A waveguide of width 2 with three bulges

x | 0 | 1 | 5 | 6 | 7 | 9 | 12 | 14 | 20 | 22
ceiling | 2 | 1 | 1 | −1 | 0 | 1 | −3 | −1 | 0 | −3
floor | 0 | −1 | −2 | −2 | −1 | −3 | −4 | −3 | −4 | −5

Two hard walls run straight between these heights, and level beyond them. Bound the eigenvalues λₙ of −∇² below the continuum.

Bounds are rounded outwards (lower ones down, upper ones up), and all levels with the potential V are rounded down. Gaps and percentages come from the printed numbers.

The continuum's edge is π²/4 = 2.467401. A cross-section of width w costs at least V = π²/w², so the lowest level of −f″ + Vf is a lower bound. Trial states f(x) times the local transverse ground state instead see W = V + (π²(a² + ab + b²)/3 + (a − b)²/4)/w², where a and b are the floor's and ceiling's slopes. So every level of −f″ + Wf is an upper bound (Born–Huang).

x | w | a, b | Ww²
0 to 1 | 2 | −1, −1 | 2π² = 19.74
1 to 5 | 2 to 3 | −1/4, 0 | 49π²/48 + 1/64 = 10.09
5 to 6 | 3 to 1 | 0, −2 | 7π²/3 + 1 = 24.03
6 to 7 | 1 | 1, 1 | 2π² = 19.74
7 to 9 | 1 to 4 | −1, 1/2 | 5π²/4 + 9/16 = 12.90
9 to 12 | 4 to 1 | −1/3, −4/3 | 16π²/9 + 1/4 = 17.80
12 to 14 | 1 to 2 | 1/2, 1 | 19π²/12 + 1/16 = 15.69
14 to 20 | 2 to 4 | −1/6, 1/6 | 109π²/108 + 1/36 = 9.989
20 to 22 | 4 to 2 | −1/2, −3/2 | 25π²/12 + 1/4 = 20.81

At the energy edge − κ², the solution that decays on the left starts with f′/f = κ. By Sturm, a level lies lower exactly if f has a node or ends with f′/f < −κ. In unit steps, integrate with each step's least V at κ = 1.3, and with its largest W at κ = 1. The integration carries unrounded values.

to x | w there | least V | f′/f | largest W | f′/f
1 | 2 | 2.467 | 1.300 | 4.935 | 1.835
2 | 9/4 | 1.950 | 1.106 | 2.523 | 1.104
3 | 5/2 | 1.579 | 0.927 | 1.993 | 0.799
4 | 11/4 | 1.305 | 0.769 | 1.615 | 0.533
5 | 3 | 1.097 | 0.624 | 1.334 | 0.253
6 | 1 | 1.097 | 0.583 | 24.029 | 4.7
7 | 1 | 9.870 | 3.006 | 19.739 | 4.3
8 | 5/2 | 1.579 | 1.073 | 12.900 | 3.382
9 | 4 | 0.617 | 0.423 | 2.064 | 1.011
10 | 3 | 0.617 | 0.175 | 1.977 | 0.776
11 | 2 | 1.097 | 0.401 | 4.449 | 1.686
12 | 1 | 2.467 | 1.202 | 17.796 | 4.0
13 | 3/2 | 4.386 | 1.881 | 15.689 | 3.771
14 | 2 | 2.467 | 1.336 | 6.973 | 2.356
15 | 7/3 | 1.813 | 1.054 | 2.497 | 1.127
16 | 8/3 | 1.388 | 0.832 | 1.835 | 0.725
17 | 3 | 1.097 | 0.639 | 1.405 | 0.380
18 | 10/3 | 0.888 | 0.462 | 1.110 | −0.019
19 | 11/3 | 0.734 | 0.284 | 0.899 | −0.745
20 | 4 | 0.617 | 0.088 | 0.743 | −1242.6
21 | 3 | 0.617 | −0.075 | 2.312 | node
22 | 2 | 1.097 | 0.230 | 5.203 | –

The first ends above −1.3 with no node, so no level is below 0.7774. The second has a node, so λ₁ ≤ 1.468. These and finer steps give these levels, where with V only the first is a bound:

step | levels with V | with W
1 | 0.9097, 1.168, 1.460, 1.592, 2.043, 2.3740, 2.4565 | 1.286, 2.103, 2.249
1/4 | 0.9840, 1.382, 1.581, 1.732, 2.202 | 1.174, 1.913, 2.008, 2.248
1/32 | 1.009, 1.469, 1.622, 1.784, 2.255 | 1.147, 1.867, 1.954, 2.090

Cutting off a lead 1.5 widths down with a Robin wall of coefficient κ leaves a tail that costs at least its threshold minus κ². So λₙ is at least the smaller of that and the cut region's n-th level, which finite elements bound by Lehmann–Goerisch. The same functions, with tails that decay at the rate κ, give upper bounds. Binding is the edge minus the upper bound.

n | κ | lower | upper | binding/edge | gap/binding
1 | 1.16 | 1.12128 | 1.12129 | 54.6% | 0.00074%
2 | 0.8082 | 1.81392 | 1.81393 | 26.5% | 0.0015%
3 | 0.7338 | 1.92872 | 1.92873 | 21.8% | 0.0019%
4 | 0.694 | 1.98566 | 1.98567 | 19.5% | 0.0021%

Neumann cuts at x = −1 and 23 leave level 5 at or above 2.477, so exactly four levels lie below the edge. Of the binding energies of the first four, in steps of 1/32, V gives 108%, 153%, 157% and 142%, and W gives 98%, 92%, 95% and 78%. The stepped V also has one spurious level.